Completing the square for Li₄H₄¹⁵⁺ as a tetrahedron with a larger concentric tetrahedron

Nuclei 1–4 (charge 3) are 0.4 from the origin along (1,1,1), (1,−1,−1), (−1,1,−1) and (−1,−1,1); nuclei 5–8 (charge 1) are 0.8 from the origin along (1,1,1), (1,−1,−1), (−1,1,−1) and (−1,−1,1). They are held fixed. An electron in ℝ³, at distances r₁, …, r₈ from them, has H = −½Δ − 3/r₁ − 3/r₂ − 3/r₃ − 3/r₄ − 1/r₅ − 1/r₆ − 1/r₇ − 1/r₈ in atomic units. We bound its ground energy E from below by an inequality that holds point by point.

Bounds are rounded outwards (lower ones down, upper ones up), and the proved floor on W also leaves a small margin. Gaps, and the percentages of them closed, come from the printed numbers.

For any real vector field F, ‖∇ψ + Fψ‖² ≥ 0 shows that E is at least the infimum of W = V + ½div F − ½|F|², V being H's potential. With unit vectors uᵢ pointing away from the nuclei, div uᵢ = 2/rᵢ. So F = 3u₁ + 3u₂ + 3u₃ + 3u₄ + u₅ + u₆ + u₇ + u₈ cancels V exactly, but reaches |F| = 16 far away and proves only E ≥ −128.

The point group Td makes the sites within {1–4} and {5–8} equivalent. The distances are
site | to 1 | to 2 | to 3 | to 4 | to 5 | to 6 | to 7 | to 8
1 | 0 | 0.653 | 0.653 | 0.653 | 0.4 | 1.01 | 1.01 | 1.01
5 | 0.4 | 1.01 | 1.01 | 1.01 | 0 | 1.31 | 1.31 | 1.31

Keep those cusps but let F = Σ fᵢuᵢ weaken with tᵢ = rᵢ/(rᵢ + 0.8). Then V + ½div F = Σ [(fᵢ − Zᵢ)/rᵢ + ½uᵢ·∇fᵢ], Zᵢ being the charges. Tuning the coefficients, and then searching among round ones nearby, gives
f₁ = 3 − 7t₁ + t₁² + 6t₁(t₂+t₃+t₄) + 3.5t₁t₅ + 0.5t₁(t₆+t₇+t₈),
f₅ = 1 − 3t₅ − 9.5t₅² − 2.5t₅t₁ − 2t₅(t₂+t₃+t₄) + 0.5t₅(t₆+t₇+t₈),
and the others by symmetry. Far away every t is 1, so Σ fᵢ = 4×20 + 4×(−18.5) = 6 and W = −18. At some nearer points, in floating point, with W from the two rounded columns before it:
point | all tᵢ | all fᵢ | V + ½div F | ½F² | W
centroid | 0.33 0.33 0.33 0.33 0.50 0.50 0.50 0.50 | 3.61 3.61 3.61 3.61 −3.92 −3.92 −3.92 −3.92 | −27.211 | 0.000 | −27.211
midway 1–5 | 0.20 0.51 0.51 0.51 0.20 0.59 0.59 0.59 | 3.78 4.80 4.80 4.80 −0.51 −5.84 −5.84 −5.84 | −17.085 | 7.540 | −24.625
midway 1–2 | 0.29 0.29 0.41 0.41 0.46 0.46 0.54 0.54 | 3.70 3.70 3.84 3.84 −3.45 −3.45 −4.68 −4.68 | −24.758 | 1.541 | −26.299
midway 1–6 | 0.39 0.20 0.46 0.46 0.51 0.39 0.57 0.57 | 4.02 3.64 4.13 4.13 −4.21 −2.46 −5.20 −5.20 | −21.446 | 5.169 | −26.615
midway 5–6 | 0.33 0.33 0.49 0.49 0.45 0.45 0.59 0.59 | 4.20 4.20 4.57 4.57 −3.46 −3.46 −5.65 −5.65 | −19.024 | 7.554 | −26.578
At a nucleus W stays finite, but can depend on the direction of approach: −27.08 ± 0.06 at 1 and −23.65 ± 2.26 at 5. The lowest value that a search finds is −27.283, at the distances 0.46, 0.46, 0.80, 0.46, 0.77, 0.76, 1.2, 0.77 from the nuclei. Points prove nothing between them, so interval arithmetic covers space, up to symmetry, with about 100000 boxes, and proves W ≥ −27.3 in all of them and beyond. Hence E ≥ −27.3.

W is concave in the coefficients, so tuning them is a convex problem. The proved floors below come from unrounded coefficients, tuned with a penalty on their size and a margin far away to spare boxes; the last column is the optimum without those, on sample points and uncertified. If ten million boxes give no proof, the penalty is raised, and the table counts only the last try. Gaps are measured from the top of −26.4579 ≤ E ≤ −26.4490, which 20 Sturmian shells give in 3.3 s.
terms in fᵢ | coefficients | E ≥ | gap/(−E) | boxes | time | optimum
tᵢ | 2 | −38.2 | 44% | 2000 | 0.3 s | −38.1
up to tᵢ² | 4 | −29 | 9.6% | 5000000 | 14 s | −28.9
up to tᵢ⁴ | 8 | −27.8 | 5.1% | 3000000 | 11 s | −27.6
up to tᵢ², tᵢtⱼ | 10 | −26.99 | 2.0% | 1000000 | 22 s | −26.96
up to tᵢ³, tᵢtⱼ | 12 | −26.94 | 1.9% | 5000000 | 78 s | −26.79
up to tᵢ⁴, tᵢtⱼ, tᵢ²tⱼ, tᵢtⱼ² | 26 | −26.84 | 1.5% | 900000 | 11 s | −26.47

From the optimum −28.9, two more powers of tᵢ close 53% of the gap, and the products tᵢtⱼ instead close 79%. Leaving out one product and its symmetric partners widens the fourth row's optimal gap by under a fifth for t₁t₂ (0.653 apart), t₁t₅ (0.4 apart), t₁t₆ (1.01 apart) or t₅t₆ (1.31 apart).